Periodic minorants for the fluxonium potential 2φ² + 4 cos φ − 0.4 cos 2φ

A Josephson junction shunted by an inductor, at half a flux quantum, has H = 4n² + V in units of its charging energy, with V = 2φ² + 4 cos φ − 0.4 cos 2φ. Here n = −i d/dφ, and φ runs over the whole line. Bound the two lowest levels, E₀ and E₁.

Bounds, including those on π² and E₁ − E₀, are rounded outwards (lower ones down, upper ones up). Gaps come from the printed numbers.

Replacing the cosines by −4.4 leaves an oscillator of frequency √32, so E₀ ≥ −1.58 and E₁ ≥ 4.08. To do better, take a whole number M, put z = cos(φ/M), and keep the first J of the positive terms in φ² = M²[2(1 − z) + (1/3)(1 − z)² + (4/45)(1 − z)³ + …], for |φ| ≤ πM. Neumann cuts at ±πM only lower the levels, so in each parity the lesser of the inner level and the least V outside is a lower bound. With M = 2, V > 74 outside, as π² > 9.8, and J = 1 gives V ≥ −3.2z⁴ + 11.2z² − 16z + 11.6 inside. The inner problem's lowest even and odd states ψ have the sign of a factor G, so μₜ = ∫zᵗGψ dφ are moments of a positive measure (Handy and Bessis). Write (H − E)Gh(z) = GR, with primes for d/dz. Then ∫GRψ dφ = 0 is their recursion.
For E₀, with G = 1 and μ₀ = 1:
  R = (z² − 1)h″ + zh′ + (−3.2z⁴ + 11.2z² − 16z + 11.6 − E)h
  −3.2μₜ₊₄ + 11.2μₜ₊₂ − 16μₜ₊₁ + [0.2(5t² + 58) − E]μₜ − t(t − 1)μₜ₋₂ = 0
  μ₄ = (58 − 5E − 80μ₁ + 56μ₂)/16
  μ₅ = (63μ₁ − 5Eμ₁ − 80μ₂ + 56μ₃)/16
  μ₆ = (386 − 35E − 560μ₁ + 548μ₂ − 10Eμ₂ − 160μ₃)/32
At E = 5.13,
  h = z⁴ + 5z³ + 16z² + 16z + 5.7
  h′ = 4z³ + 15z² + 32z + 16
  h″ = 12z² + 30z + 32
  R = −3.2z⁸ − 16z⁷ − 40z⁶ − 11.2z⁵ + 103.43z⁴ + 0.55z³ − 36.64z² − 1.68z + 4.879
R is positive for −1 < z < 1. As h > 0 too, the local energy E + R/h exceeds E, and E₀ > 5.13 (Barta).
For E₁, with G = sin(φ/4) and μ₀ = 1:
  R = (z² − 1)h″ + (2z + 1)h′ + (−3.2z⁴ + 11.2z² − 16z + 11.85 − E)h
  −3.2μₜ₊₄ + 11.2μₜ₊₂ − 16μₜ₊₁ + [0.05(20t² + 20t + 237) − E]μₜ + tμₜ₋₁ − t(t − 1)μₜ₋₂ = 0
  μ₄ = (237 − 20E − 320μ₁ + 224μ₂)/64
  μ₅ = (20 + 277μ₁ − 20Eμ₁ − 320μ₂ + 224μ₃)/64
  μ₆ = (1579 − 140E − 2160μ₁ + 2282μ₂ − 40Eμ₂ − 640μ₃)/128
At E = 8.34,
  h = z⁴ + 500z³ + 1500z² + 1440z + 500
  h′ = 4z³ + 1500z² + 3000z + 1440
  h″ = 12z² + 3000z + 3000
  R = −3.2z⁸ − 1600z⁷ − 4788.8z⁶ + 976z⁵ + 7223.51z⁴ − 113z³ − 1687z² − 65.6z + 195
R is positive for −1 < z < 1, with minimum 62 at z ≈ 0.375. Also h > 0, so E₁ > 8.34.

The table has the best bounds found for other M and J too, each with an exactly checked h. Diagonalization guides the choice of M, E and the highest moment, and the times leave out the lower orders run first. The gap is from E₀'s lower bound to its best upper bound, which is given below, relative to E₁ − E₀ ≈ 3.76.

M | J | highest moment in either parity | E₀ ≥ | E₁ ≥ | gap | seconds
2 | 1 | 12 | 5.21 | 8.52 | 0.041 | 0.2
2 | 2 | 12 | 5.343 | 9.02 | 0.0053 | 0.2
3 | 1 | 16 | 5.301 | 8.86 | 0.016 | 0.3
3 | 3 | 20 | 5.36261 | 9.1207 | 1.1×10⁻⁴ | 0.5
4 | 4 | 32 | 5.3630254 | 9.123299 | 1.7×10⁻⁶ | 2
5 | 8 | 32 | 5.363031901 | 9.12334592 | 9.8×10⁻⁹ | 2

For M = 3 and J = 3 the potential is −12.8z⁶ + 19.2z⁴ + 14.4z³ + 3.6z² − 64.8z + 44. Moments up to z⁸, z¹², z¹⁶ and z²⁰ give E₀ ≥ 4.99, 5.344, 5.36255 and 5.36261.

From above, a Gaussian of variance v, and φ times it, have the energies
  1/v + 2v + 4 exp(−0.5v) − 0.4 exp(−2v)
  3/v + 6v + 4(1 − v) exp(−0.5v) − 0.4(1 − 4v) exp(−2v)

oscillator states of each parity | v | E₀ ≤ | E₁ ≤
1 | 1 | 5.3720 | 9.163
4 | 0.7 | 5.3630377 | 9.12346
12 | 0.5 | 5.363031938 | 9.12334615
45 | 0.3 | 5.363031938 | 9.12334615

So the best bounds put the transition energy E₁ − E₀ in [3.760313982, 3.760314249].